Torsional levels of 2-bromo-1,1-difluoroethane

Let φ be the Br–C–C–H dihedral angle of 2-bromo-1,1-difluoroethane (SMILES FC(F)CBr). In cm⁻¹, on 2π-periodic functions,

H = −(d/dφ)F(d/dφ) + V, F = 0.764 − 0.01 cos φ − 0.061 cos 2φ + 0.023 cos 3φ,
V = 942 − 425 cos φ − 201 cos 2φ + 787 cos 3φ + 7 cos 4φ.

V was fitted to MP2/def2-TZVP energies along a relaxed scan (rms error 7 cm⁻¹), and F to the inverse reduced moment of inertia; the rounded numbers define H. Let E₀ < E₁ < … be the levels whose states are even in φ. Bound the ground level E₀ and the spacings above it, and find what they prove about the shape of 2-bromo-1,1-difluoroethane. All claims are about this model, not about experiment.

Bounds, including derived ones, the tabulated min U and any figure marked "at least" or "at most", are rounded outwards (lower ones down, upper ones up). Percentages come from the printed numbers.

Between 0° and 180°, V peaks at 0° (1110.0) and 120° (2038.5). The well at 54° has V = 0.147 and V″ = 6819.73, so its harmonic quantum is √(2·0.754902·6819.73) = 101.471 and its harmonic ground level 50.883. The well at 180° has V = 386.000 and V″ = 7350.00, so its harmonic quantum is √(2·0.690000·7350.00) = 100.712 and its harmonic ground level 436.356.

For any S(φ), Barta's inequality with exp S gives E₀ ≥ min U, where U = V − (FS′)′ − FS′². A cosine series S makes U a polynomial in cos φ, whose minimum is checked by Sturm's theorem.

S = 30.5 cos φ − 12.7 cos 2φ gives U ≈ 313.2 + 206.1 cos φ + 161.7 cos 2φ + 147.0 cos 3φ + 256.5 cos 4φ + 25.9 cos 5φ − 18.7 cos 6φ + 3.7 cos 7φ, with the minima 25.2 at 53° and 29.3 at 133°.

S = −3.895 cos φ + 6.167 cos 2φ − 8.82 cos 3φ gives a U with the minima 49.14 at 51°, 49.14 at 61° and 49.25 at 154°.

S = 25.572 cos φ − 12.7008 cos 2φ − 1.0621 cos 3φ − 2.0334 cos 4φ gives a U with the minima 49.682 at 49°, 49.685 at 59° and 49.700 at 154°.

cosines in S | best min U found | distance to the upper bound 50.469444, relative to the zero-point energy 50.3 | time
1 | 0.1 | 100% | 60 ms
2 | 25.1 | 50% | 100 ms
3 | 49.1 | 2.7% | 100 ms
4 | 49.68 | 1.6% | 200 ms
6 | 50.418 | 0.10% | 300 ms
8 | 50.456 | 0.027% | 700 ms
12 | 50.46909 | 0.00070% | 1.1 s

Excited levels need another argument. Keep cos mφ for m ≤ M. Within the omitted waves H ≥ 0.69m², and only the first 4 of them couple back, so a finite matrix bounds every level from below. That floor passes E₄ only from m ≈ √(436.1/0.69) = 25.1. The upper ends are Ritz values, and the results after this table use M = 56. Rows that would repeat the one above are left out.

M | E₀ | E₄ | time
8 | [−203, 92] | [116, 1005] | 10 ms
16 | [−68, 53] | [195, 442] | 10 ms
24 | [50.428, 50.483] | [277, 437] | 20 ms
32 | [50.46936, 50.46950] | [434.7, 436.2] | 30 ms
40 | [50.469443, 50.469444] | [436.134636, 436.134637] | 40 ms

In this table Barta's bound with 4 cosines is passed at M = 24. The lowest harmonic level, 50.883, is too high by at least 0.41.

With E₁ in [150.0785, 150.0786], the spacing E₁ − E₀ is 99.609 to 99.610. The same truncation works in the other sector, where the bounds are subtracted before rounding. Among sin mφ, the lowest level is at most 6×10⁻⁹ above E₀. E₀ is about 1059.5 below the lowest peak, at 0°.

Which levels belong to the well at 180°? A Ritz vector's residual, over the certified distance to the neighbouring levels, bounds the error in any probability (Davis–Kahan), here by 3×10⁻⁶. The weights from 120° to 180°, with its symmetric images, are:

level | energy | weight
E₀ | [50.469443, 50.469444] | ≤ 0.001
E₁ | [150.0785, 150.0786] | ≤ 0.001
E₂ | [247.7626, 247.7627] | ≤ 0.001
E₃ | [343.4359, 343.4360] | ≤ 0.001
E₄ | [436.134636, 436.134637] | ≥ 0.999

So E₄ is the first of these levels to lie mostly in that range, and it is below the well's rim, 2038.5. That conformer of 2-bromo-1,1-difluoroethane is 385.66 to 385.67 cm⁻¹ above the ground level. Against the well at 54°, the minima alone would say 385.85, and the harmonic levels 385.47.

Gaps and ratios use the printed bounds unless stated. Intermediate decimals and uncertified values are each rounded from full precision, but the harmonic levels and the differences between wells use the printed ones.